Searching for the best lower bound from a fixed number of operators: two empty orbitals and three lone pairs of the singlet [B]O

The singlet BHO (SMILES [B]O). It lies along z. We keep 6 electrons in 5 localized RHF/6-31G orbitals, and freeze the other 8. Filled in the mean field: 1 = px(O), 2 = py(O), 3 = s(B). Empty: 4 = px(B), 5 = py(B).

Let a_p and b_p remove an up and a down electron from orbital p, and E_pq = a_p†a_q + b_p†b_q. Then H = Σ h_pq E_pq + ½ Σ (pq|rs) (E_pq E_rs − δ_qr E_ps) is defined by these rounded integrals, with h_pq = h_qp and (pq|rs) = (qp|rs) = (rs|pq). Any others are set to zero. That can drop small repulsion integrals, apart from their mean field, which we add to h. With that and the rounding, this H is only a model of the active space. Energies are in millihartree.
h11 = −3144, h22 = −3144, h33 = −2026, h44 = −2083, h55 = −2083, h14 = 265, h25 = 265
(11|11) = 706, (11|22) = 639, (11|33) = 296, (11|44) = 409, (11|55) = 389, (22|22) = 706, (22|33) = 296, (22|44) = 389, (22|55) = 409, (33|33) = 506, (33|44) = 439, (33|55) = 439, (44|44) = 475, (44|55) = 431, (55|55) = 475
(12|12) = 33, (13|13) = 7, (14|14) = 73, (15|15) = 7, (23|23) = 7, (24|24) = 7, (25|25) = 73, (34|34) = 79, (35|35) = 79, (45|45) = 22
(11|14) = −130, (11|25) = −111, (22|14) = −111, (22|25) = −130, (33|14) = 50, (33|25) = 50, (44|14) = 22, (44|25) = 13, (55|14) = 13, (55|25) = 22
(12|15) = −9, (12|24) = −9, (12|45) = 10, (13|34) = 22, (14|25) = 59, (15|24) = 7, (15|45) = 4, (23|35) = 22, (24|45) = 4

E₀ is the lowest energy of this finite-basis H for 6 electrons with total spin 0. ⟨H⟩ is linear in the moments γ_pq = ⟨E_pq⟩ and Γ(pq|rs) = ⟨E_pq E_rs⟩ − δ_qr γ_ps, the spin-free one- and two-electron reduced density matrices (RDMs). As H is real, we can take the state to be real, with γ_pq = γ_qp and Γ(pq|rs) = Γ(rs|pq) = Γ(qp|sr). Minimizing ⟨H⟩ over all values of the moments that meet a chosen set of necessary conditions is a semidefinite program, and gives a lower bound (the variational 2-RDM method, or bootstrap).

Our operators are the excitations E_pq, the triplet excitations M_pq = √6 b_p†a_q, the singlet pairs S_pq = b_q a_p + b_p a_q, the triplet pairs T_pq = √6 a_q a_p, the hole pairs S† and T†, and c_p = √2 a_p and c†. The square roots only clear fractions. Averaging a state over all directions of its spin leaves γ and Γ unchanged, so we always do so, for trial states too. Then γ and Γ determine the averages of our operators' products. Normal ordering gives
⟨E_pq†E_rs⟩ = δ_pr γ_qs + Γ(qp|rs)
⟨M_pq†M_rs⟩ = 3δ_pr γ_qs − Γ(qp|rs) − 2Γ(qs|rp)
⟨T_pq†T_rs⟩ = Γ(pr|qs) − Γ(ps|qr)

The N-representability conditions that we impose are:
- Sum rules, two for the number of electrons and one for the total spin: Σ γ_pp = 6, Σ_r Γ(pq|rr) = 5γ_pq and Σ_r Γ(pr|rq) = −γ_pq.
- Box bounds: 0 ≤ γ_pp ≤ 2, 0 ≤ Γ(pp|qq) ≤ 4, and any other γ is within ±1 and Γ within ±2.
- ⟨A†A⟩ ≥ 0 for each single operator A above.
- The square O†O has ⟨O†O⟩ ≥ 0 for every real combination O of the operators in a chosen basis, so that their moment matrix ⟨A†B⟩ is positive semidefinite. It has a block for each type of operator, and the constant 1 counts as type E. Complete blocks give the P (S, T), Q (S†, T†) and G (E, M) conditions.

This H is small enough to diagonalize, so we do that first. To make a trial state, we take the main kets of the exact lowest state, and optimize and round their amplitudes. This trial state, which we don't normalize, gives an upper bound. In its kets, pq creates the singlet pair a_p†b_q† + a_q†b_p†, and pp creates a_p†b_p†.
ψ = 500|11 22 33⟩ − 66|11 22 44⟩ − 66|11 22 55⟩ − 27|11 33 55⟩ − 27|22 33 44⟩ − 21|14 25 33⟩ + 10|11 25 33⟩ + 10|14 22 33⟩ − 6|11 25 44⟩ − 6|14 22 55⟩ + 6|14 33 55⟩ + 6|25 33 44⟩ + 5|11 44 55⟩ + 5|22 44 55⟩
Its energy is U ≈ −9917.943, and its correlation energy, counted from its first ket, is 38. The orbitals hold 1.99, 1.99, 1.93, 0.05 and 0.05 electrons, each rounded separately. By the gap we mean U minus the lower bound, and by a gain or loss a rise or fall of the lower bound. We also solve with complete blocks beforehand, and use that bound and E₀ to judge our progress and decide when to stop.

We start with the operators that act only within orbitals {1} or {2, 3, 4, 5}:
Complete blocks: c, c†
Block E: all but E12, E13, E14, E15, E21, E31, E41 and E51
Block M: all but M12, M13, M14, M15, M21, M31, M41 and M51
Block S: all but S12, S13, S14 and S15
Block S†: all but S12†, S13†, S14† and S15†
Block T: all but T12, T13, T14 and T15
Block T†: all but T12†, T13†, T14† and T15†
The bound is then −12274.

We may add 6 operators, and want the smallest gap. We first choose them greedily. At each step we look for single operators or small groups that would rule out the current minimizer, and shortlist them, mainly by cheap estimates that use ψ. We try each candidate by solving again, and keep the one that raises the bound most per operator. Those that we show or work through are picked afterwards: the winner, and a sample that favours large gains and violations. Choices are made before rounding, and ties or very near ties are broken arbitrarily. Gains, losses and computed bounds follow from the rounded gaps, so a very small gain or loss shows as zero. Moments, matrix entries, weights and other diagnostics are each rounded from unrounded values, so they can disagree in the last digits, or show as zero when small. Numbers are computed in floating point unless they are called proved. Proved bounds are rounded outwards, and the windows between them come from the printed numbers, as do percentages. By the minimizer we mean the optimal moments, taken near their analytic centre if they aren't unique.

In tables, O combines the new operators, and perhaps some already in the basis, so that its square has a negative average at the minimizer.

Steps 1 and 2, showing only what we keep:
step | gap | add | O | ⟨O†O⟩ | in ψ | gain
1 | 2356 | E14 | E14 + E25 | −3.9 | 0.08 | 1926
2 | 430 | S14† | S14† − S22† | −7.8 | 0.03 | 201

The dual solution is a certificate: it writes ⟨H⟩ as the bound plus nonnegative terms, such as weighted squares. A term's slack is its value in ψ, so the slacks add up to the gap and show where the bound, or ψ, falls short. In a tight certificate, an operator's square can therefore have a large weight only if the operator nearly annihilates ψ. A certificate's split into squares isn't unique, so squares that we quote in different places can come from different splits.

Step 3. The gap is 229.1. We try 30 candidates, and show 7.
Terms with most slack, taking at most one from each block: 36(2 + Γ(13|34)) has 71; 26(2 − Γ(12|24)) has 53; 20(2 + Γ(12|54)) has 40.
(a) The minimizer has Γ(12|45) = −2 (0.00 in ψ; coefficient 20 in ⟨H⟩, counting every term with this moment), γ11 = 1.93, γ55 = 0.06, Γ(12|21) = −1.92 and Γ(45|54) = −0.02. For O = E21 + E45,
⟨O†O⟩ = [γ11 + Γ(12|21)] + [γ55 + Γ(45|54)] + 2Γ(12|45) = 0.01 + 0.04 − 4.00 = −3.95, against 0.05 in ψ.
Adding E21 would constrain Γ(12|24), Γ(12|54) and Γ(12|45), whose box-bound terms have slack 53 + 40 + 12 = 105. It gains 103.2.
(b) The minimizer has Γ(13|34) = −2 (−0.03 in ψ; coefficient 44 in ⟨H⟩), γ33 = 1.92, γ44 = 0.10, Γ(11|44) = 0.12, Γ(14|33) = −0.10, Γ(14|41) = 0.01 and Γ(33|33) = 1.92. For O = M14 − M33,
⟨O†O⟩ = [3γ44 − 2Γ(11|44) − Γ(14|41)] + [3γ33 − 3Γ(33|33)] + 2[2Γ(13|34) + Γ(14|33)] = 0.05 + 0.00 − 8.20 = −8.15, against 0.02 in ψ.
Adding M14 would constrain Γ(13|34), Γ(12|24), Γ(12|54) and Γ(15|24), whose box-bound terms have slack 71 + 53 + 40 + 29 = 193. It gains 189.5.
Gains from other candidates: E51 → 28.2; M41 → 144.9; T12† → 66.8; T13† → 69.1; T14† → 11.9.
We keep M14, which moves an electron from px(B) to px(O) and flips its spin. Since M14 puts an electron into the nearly full px(O), it nearly annihilates ψ, and its square averages to only 0.019 there. The new certificate has M14 in the square of M14 + 0.55 M22 + 0.32 M55 − 0.18 M25 + …, with weight 28, and its cross terms with M14 supply all of the coefficient 20 of Γ(12|54) in ⟨H⟩.

Step 4. The gap is 39.6. We try 19 candidates, and show 8.
Slack in each block or other part of the certificate, leaving out any that rounds to zero: box bounds 12.0, single operators 1.6, E 16.3, M 4.5, S 0.8, S† 4.4.
Terms with most slack: the square of E14 + 0.54 E33 + 0.49 E25 − 0.85 + … with weight 232 has 13; 6.0(2 + Γ(12|45)) has 12; the square of M14 + 0.62 M22 + 0.41 M55 − 0.25 M25 + … with weight 28 has 3.6.
(a) The minimizer has Γ(14|25) = −0.43 (−0.16 in ψ; coefficient 118 in ⟨H⟩), γ11 = 1.93, γ55 = 0.07, Γ(14|41) = 0.00 and Γ(25|52) = −0.05. For O = E25 + 0.2 E41,
⟨O†O⟩ = [γ55 + Γ(25|52)] + 0.04[γ11 + Γ(14|41)] + 0.4Γ(14|25) = 0.020 + 0.077 − 0.172 = −0.075, against 0.038 in ψ.
Adding E41 gains 18.4.
(b) The minimizer has Γ(12|45) = −2 (0.00 in ψ; coefficient 20 in ⟨H⟩), Γ(15|42) = 1.99 (0.00 in ψ; coefficient 14 in ⟨H⟩), Γ(11|44) = 0.09 and Γ(22|55) = 0.11. For O = T14 + T25,
⟨O†O⟩ = [Γ(11|44) − Γ(14|41)] + [Γ(22|55) − Γ(25|52)] + 2[Γ(12|45) − Γ(15|42)] = 0.09 + 0.16 − 7.98 = −7.73, against 0.20 in ψ.
Adding T14 gains 11.6.
(c) The minimizer has γ44 = 0.10, Γ(11|55) = 0.07, Γ(15|51) = −0.03, Γ(22|44) = 0.19 and Γ(24|42) = −0.09. For O = M15 − M24,
⟨O†O⟩ = [3γ55 − 2Γ(11|55) − Γ(15|51)] + [3γ44 − 2Γ(22|44) − Γ(24|42)] + 2[2Γ(12|45) + Γ(15|42)] = 0.10 + 0.01 − 4.02 = −3.91, against 0.03 in ψ.
Adding M15 gains 14.0.
Gains from other candidates: E12 → 11.6; E21 → 12.3; E51 → 2.2; M21 → 12.0; T14† → 11.9.
We keep E41, which moves an electron from px(O) to px(B). The new certificate has E41 in the square of E25 + 0.74 E14 + 0.16 E41 − 1.51 + …, with weight 182, and its cross terms with E41 supply 57 of the coefficient 118 of Γ(14|25) in ⟨H⟩.

Steps 5 and 6, showing only what we keep:
step | gap | add | O | ⟨O†O⟩ | in ψ | gain
5 | 21.18 | M15 | M15 − M24 | −3.9 | 0.03 | 12.25
6 | 8.93 | S12† | S12† + 0.2 S45† | −0.073 | 0.049 | 4.35

With 6 operators added, the bound is −9922.52 and the gap is 4.58.

Later choices can make earlier ones redundant, so we next try swaps. We take out each of the added operators in turn, try up to 20 likely others in its place, and list the best of them. For up to seven rounds we make the best swap, unless it gains very little. After the first round, a table may show only the best swap and a random sample of the others.

Swap 1. The gap is 4.58.
Terms with most slack: the square of E25 + 0.96 E14 + 0.79 E33 − 1.73 + … with weight 149 has 1.3; the square of T12† with weight 85 has 1.0; the square of M45 + 0.99 M54 − 0.16 M24 − 0.04 M15 + … with weight 15 has 0.8.
take out | gap without it | put in | gap then
E14 | 211.5 | M21 | 43.3
E41 | 19.15 | T12† | 12.25
M14 | 47.9 | S15 | 6.89
M15 | 16.70 | E15 | 4.68
S12† | 8.93 | T15† | 6.74
S14† | 137.7 | S14 | 13.08
These swaps would gain very little, if anything, so we stop.

A greedy search favours the blocks that it has already opened. So for each block that lacks more than 5 operators at the start, we also try filling it first, and using the others only once it stops gaining. In both stages we undo any last steps that gain little per operator. These are the operators picked, with the gap after each:
Block E first: E14 → 430; E21 → 264.6; E31 → 120.1; E15 → 48.1; E41 → 27.33; E13 → 13.18.
Block M first: M14 → 1385; M21 → 523; M15 → 234.2; M13 → 149.6; M41 → 134.5; M12 → 123.3.
We also try a beam search, with a tighter shortlist. It extends each basis by only its most promising candidates, and keeps the best four such bases of each size, counting those with equal gaps as one. It ends with the same operators as the greedy search.

We can also work downwards, by completing blocks and then repeatedly dropping the new operators that the certificate needs least, until few enough are left:
blocks completed | new operators | gap with them all | left after pruning | gap
all | 32 | 1.240 | E14, E41, S12†, S15†, T12†, T15† | 220.0
We also try completing block E or block M, but even that doesn't beat the greedy choice, so we don't prune them.

The greedy choice is still the best that we kept, with a gap of 4.58.

Completing every block, which gives all of P, Q and G, would leave a gap of 1.240. Adding the T1 and T2 conditions as well, ⟨O†O + OO†⟩ ≥ 0 for every cubic O, would leave 0.165.

The sum-of-squares certificate for the conditions that we chose, rounded to rational numbers and verified in exact arithmetic, proves E₀ ≥ −9922.53. These are some of its main squares:
weight | operator | slack
235 | E25 + 0.55 E33 + 0.43 E44 − 1.36 + … | 0.94
224 | E14 + 0.33 E33 + 0.25 E55 − 0.5 + … | 0.69
131 | S11† − 0.28 S14† + 0.06 S22† + 0.06 S44† + … | 0.03
90 | M44 + 0.92 M11 + 0.67 M55 + 0.59 M22 + … | 0.06
88 | S33† + 0.14 S55† + 0.14 S44† + 0.14 S25† + … | 0.44
26 | S44 + 0.99 S55 + 0.28 S33 − 0.12 S25 + … | 0.29
Since E25 puts an electron into the nearly full py(O), it nearly annihilates ψ, and its square averages to only 0.022 there.
To see why S11† and S44† go together, note that S11†|22 33 44⟩ = S44†|11 22 33⟩. These kets have amplitudes −27 and 500 in ψ, so they cancel in S11† + 0.054 S44†. Its square averages to 0.0014 in ψ, against 0.013 for S11† alone.
The sum M11 + M44 is √6 times the spin-lowering operator of px(O) and px(B) together, whose spins largely cancel: its square averages to 0 in ψ, against 0.024 for M44 alone.

With the trial state, we have proved −9922.53 ≤ E₀ ≤ −9917.94, a window of 4.59, or 12% of ψ's correlation energy. Our earlier diagonalization gave E₀ ≈ −9918.08, so the lower bound is off by 4.45 and the upper by 0.14.